How low can the lattice energy of rigid-ion Sr₄P₂O be, over all crystal structures?

Ions are modelled as classical hard spheres with central point charges: Sr²⁺ of radius 1.2 Å, P³⁻ of radius 2.1 Å and O²⁻ of radius 1.4 Å. Two ions that don't overlap have the energy Z_i Z_j/r, with r in Å, so the unit is e²/(4πε₀ Å), about 14.4 eV. The radii only define a model, which needn't reproduce a real compound. Bound E₀, the infimum of the Ewald energy per formula unit over all periodic arrangements with the composition Sr₄P₂O, at any density and with any cell.

Bounds are rounded outwards (lower ones down, upper ones up), and the separate crystals' energies up. Gaps come from the printed bounds, as does the final percentage saved, which is rounded up.

Onsager spreads each charge over its ion's surface. By Newton's theorem no pair energy changes, and the total with the self-energies Z²/(2R) is a nonnegative field energy. So E₀ ≥ −(16/1.2 + 18/2.1 + 4/1.4)/2 ≈ −(13.3333 + 8.5714 + 2.8571)/2 ≥ −12.39. Shells of like sign may overlap, since that only lowers their repulsion. So the cations' shells can grow by δ if the anions' shrink by δ. The best δ solves 16/(1.2 + δ)² = 18/(2.1 − δ)² + 4/(1.4 − δ)², and δ = 0.22 gives E₀ ≥ −(16/1.42 + 18/1.88 + 4/1.18)/2 ≈ −(11.2676 + 9.5745 + 3.3898)/2 ≥ −12.12.

The contact distances are Sr–Sr 2.4, Sr–P 3.3, Sr–O 2.6, P–P 4.2, P–O 3.5, O–O 2.8, and the radius ratios are 0.57 and 0.86. Each structure type (or its antitype) below has its free parameters tuned within a range and is shrunk until ions touch. Only the nearest shells are listed.
type | P around Sr | O around Sr | touching, to 0.5% | volume (Å³) | E, at most
K₂NiF₄ (c/a = 3.08) | 0.5 at 3.30, 2 at 3.35 | 1.5 at 2.60–2.61, 4 at 5.82–5.83 | Sr–P, Sr–O, P–P | 218 | −10.218
spinel | 3 at 3.30, 3 at 5.51 | 1 at 2.62, 3 at 5.29 | Sr–P | 264 | −9.815
The first is I4/mmm with a = 5.210 and c/a = 3.077, P at (0, 0, 0.369), O at (0, 0, 0), Sr at (0, 1/2, 0) and (0, 0, 0.163). Separate crystals, Sr₃P₂ (corundum type, −7.5843) + SrO (CsCl type, −2.7118), give −10.296, which is lower.
The K₂NiF₄ type lies 1.902 above the better smearing bound. No shells overlap in it, so all of that is field energy.

More generally, replace each pair energy by a smooth h_ij(r) that is no larger beyond contact. If the matrix of Fourier transforms ĥ_ij(k) is positive semidefinite, the sum of h over all pairs and self-pairs is a sum of squares over k, so E₀ ≥ −[4h_SrSr(0) + 2h_PP(0) + h_OO(0)]/2. A semidefinite program takes h_ij as a Gaussian-smoothed pair energy plus a polynomial in r² times a Gaussian, and interval arithmetic verifies it. Its dual is the relaxed optimum, a set of neighbour shells (uncertified, and counted only above 0.02 neighbours) that no crystal need have. Gaps are relative to the best lattice energy found.
method | P touching Sr | O touching Sr | h_SrSr(0), h_PP(0), h_OO(0) | lower bound | gap | seconds (per Gaussian width)
ionic radii | – | – | 3.333, 4.286, 2.857 | −12.39 | 20% | –
shifted radii | – | – | 2.817, 4.787, 3.390 | −12.12 | 18% | –
degree 3 | 4.43 | 3.13 | 2.519, 4.476, 3.291 | −11.160 | 8.4% | 1.3
degree 7 | 4.31 | 2.29 | 2.5246, 4.2939, 3.0506 | −10.869 | 5.6% | 2.4
degree 15 | 4.3 | 2.22 | 2.515, 4.291, 3.043 | −10.843 | 5.3% | 3.6
degree 23 | 4.31 | 2.22 | 2.515, 4.291, 3.042 | −10.842 | 5.3% | 6.3
So −10.842 ≤ E₀ ≤ −10.296.

nearest shells | relaxed optimum | K₂NiF₄ type
Sr around Sr | 10 at 3.70, 13.2 at 5.58 | 6 at 3.68–3.69, 2 at 4.62
P around Sr | 4.31 at 3.30, 11.1 at 6.02 | 0.5 at 3.30, 2 at 3.35
O around Sr | 2.22 at 2.60, 6.19 at 5.19 | 1.5 at 2.60–2.61, 4 at 5.82–5.83
P around P | 5.59 at 4.85, 8.25 at 6.53 | 1 at 4.20, 4 at 5.21
O around P | 5 at 3.93, 3.79 at 5.69 | 4 at 4.24, 1 at 5.92
O around O | 2.03 at 3.02, 6.17 at 4.87 | 4 at 5.21, 4 at 7.37
Without the hard cores between like charges, the gap grows by less than a hundredth of itself.

So forming Sr₄P₂O from the separate crystals above can save at most 5.4% of their lattice energy.